Gap at charge neutrality of a Dirac cone in an oblique superlattice with plane group p1

In the infinite plane, H = σ·p + U + mσz with p = −i∇ and

U = 0.2 C₁ − 0.2 C₃
m = 0.5 − 0.2 C₂
C₁ = cos x
C₂ = sin y
C₃ = cos(x − y)

The coordinates are the phases of the reciprocal basis vectors b₁ and b₂, the second anticlockwise of the first, and energies are in units of ħ|b₁| times the cone's velocity. Reciprocal vectors G = (h, j) have integer entries, and |G|² = h² + 0.5hj + 1.25j². Number the bands in order as …, −1, 1, …, continuing from the bare cones. Bound Δ = min E₁(k) − max E₋₁(k). Γ is the point k = 0.

Bounds, including those on ‖W‖ and |k| below, are rounded outwards (lower ones down, upper ones up). Percentages and bounds on Δ come from the printed numbers.

Subdivision bounds the two entries of W = U + mσz: −0.02 ≤ 0.5 + 0.2 C₁ − 0.2 C₂ − 0.2 C₃ ≤ 1.02 and −1.02 ≤ −0.5 + 0.2 C₁ + 0.2 C₂ − 0.2 C₃ ≤ 0.02. So ‖W‖ ≤ 1.02.

H has no lowest level, so a truncated matrix A gives no bound by itself. In the window |E| < 0.79, and for |k| ≤ 0.679, an omitted wave keeps a margin d = |G| − 0.679 − 1.02 − 0.79. If every d is positive, the omitted block of H − E has an inverse between ±1/d, even while W is being switched on. So by the Schur complement, with N states kept, bands −1 and 1 lie between levels N/2 and N/2 + 1 of A − R and the same levels of A + R, where R = Σ W|p⟩⟨p|W/d over the omitted states. A bound counts only if it falls inside the window. Where a coarse search puts the edges:

states | least d | E₋₁ at (0, 0), in A | certified | E₁ at (0, 0), in A | certified
18 | (√4 − 0.679) − 1.81 ≈ −0.49 | −0.4550 | no bound | 0.4550 | no bound
46 | (√8.75 − 0.679) − 1.81 ≈ 0.47 | −0.45414 | [−0.45418, −0.45410] | 0.45414 | [0.45410, 0.45418]

In A, E₋₁ is too low with 18 states, and E₁ is too high with 18 states. The zone is a polygon with corners (23/38, −8/19), (15/38, 8/19), (15/38, −11/19), (−15/38, 11/19), (−15/38, −8/19) and (−23/38, 8/19).

k | bare cones | E₋₁ | E₁
(0, 0) | 0, 0 | [−0.455, −0.454] | [0.454, 0.455]
(1/2, 0) | −0.50, 0.50 | [−0.604, −0.602] | [0.602, 0.605]
(0, 1/2) | −0.56, 0.56 | [−0.609, −0.608] | [0.608, 0.609]
(1/2, −1/2) | −0.66, 0.66 | [−0.687, −0.686] | [0.685, 0.688]
(23/38, −8/19) | −0.68, 0.68 | [−0.676, −0.674] | [0.677, 0.681]
(15/38, 8/19) | −0.68, 0.68 | [−0.680, −0.678] | [0.674, 0.676]

A is affine in k. On a triangle, the top Ritz value of A + R in the centre's states up to band −1 is convex, and so greatest at a corner. Six triangles give E₋₁ ≤ −0.352:

corners | top Ritz value there
(−15/76, 11/38), (−15/38, 11/19), (−23/38, 8/19) | −0.525, −0.662, −0.660
(0, 0), (−15/76, 11/38), (−23/38, 8/19) | −0.371, −0.538, −0.632
(23/38, −8/19), (−15/38, −8/19), (−23/38, 8/19) | −0.352, −0.575, −0.405
(23/38, −8/19), (−15/38, 11/19), (0, 0) | −0.437, −0.420, −0.444
(23/38, −8/19), (15/38, −11/19), (−15/38, −8/19) | −0.601, −0.659, −0.459
(23/38, −8/19), (15/38, 8/19), (−15/38, 11/19) | −0.388, −0.625, −0.414

For E₁, add to A − R a large multiple of the projector on the centre's states up to band −1. By its rank, the least eigenvalue is still at most the level that bounds E₁. That is concave, and so least at a corner. Six triangles give E₁ ≥ 0.345:

corners | least eigenvalue there
(−15/76, 11/38), (−15/38, 11/19), (−23/38, 8/19) | 0.524, 0.667, 0.656
(0, 0), (−15/76, 11/38), (−23/38, 8/19) | 0.370, 0.538, 0.627
(23/38, −8/19), (−15/38, −8/19), (−23/38, 8/19) | 0.345, 0.584, 0.396
(23/38, −8/19), (−15/38, 11/19), (0, 0) | 0.434, 0.415, 0.444
(23/38, −8/19), (15/38, −11/19), (−15/38, −8/19) | 0.602, 0.655, 0.458
(23/38, −8/19), (15/38, 8/19), (−15/38, 11/19) | 0.384, 0.614, 0.410

Conversely, E₋₁ ≥ −0.45418 at Γ and E₁ ≤ 0.45418 there too, so Δ ≤ 0.90836. The slack is the distance to that, as a share of its size. Now bisect the worst cell repeatedly, each half keeping its parent's bound if that is better.

triangles | max E₋₁ ≤ | min E₁ ≥ | Δ ≥ | slack | time
6 + 6 | −0.352 | 0.345 | 0.697 | 23% | 53 ms
24 + 24 | −0.420 | 0.415 | 0.835 | 8.1% | 0.3 s
100 + 100 | −0.4536 | 0.4536 | 0.9072 | 0.13% | 1.3 s

So 0.9072 ≤ Δ ≤ 0.90836. Discarding the cells whose bounds rule them out puts the maximum within 0.043 of Γ and the minimum within 0.043 of Γ, up to symmetry.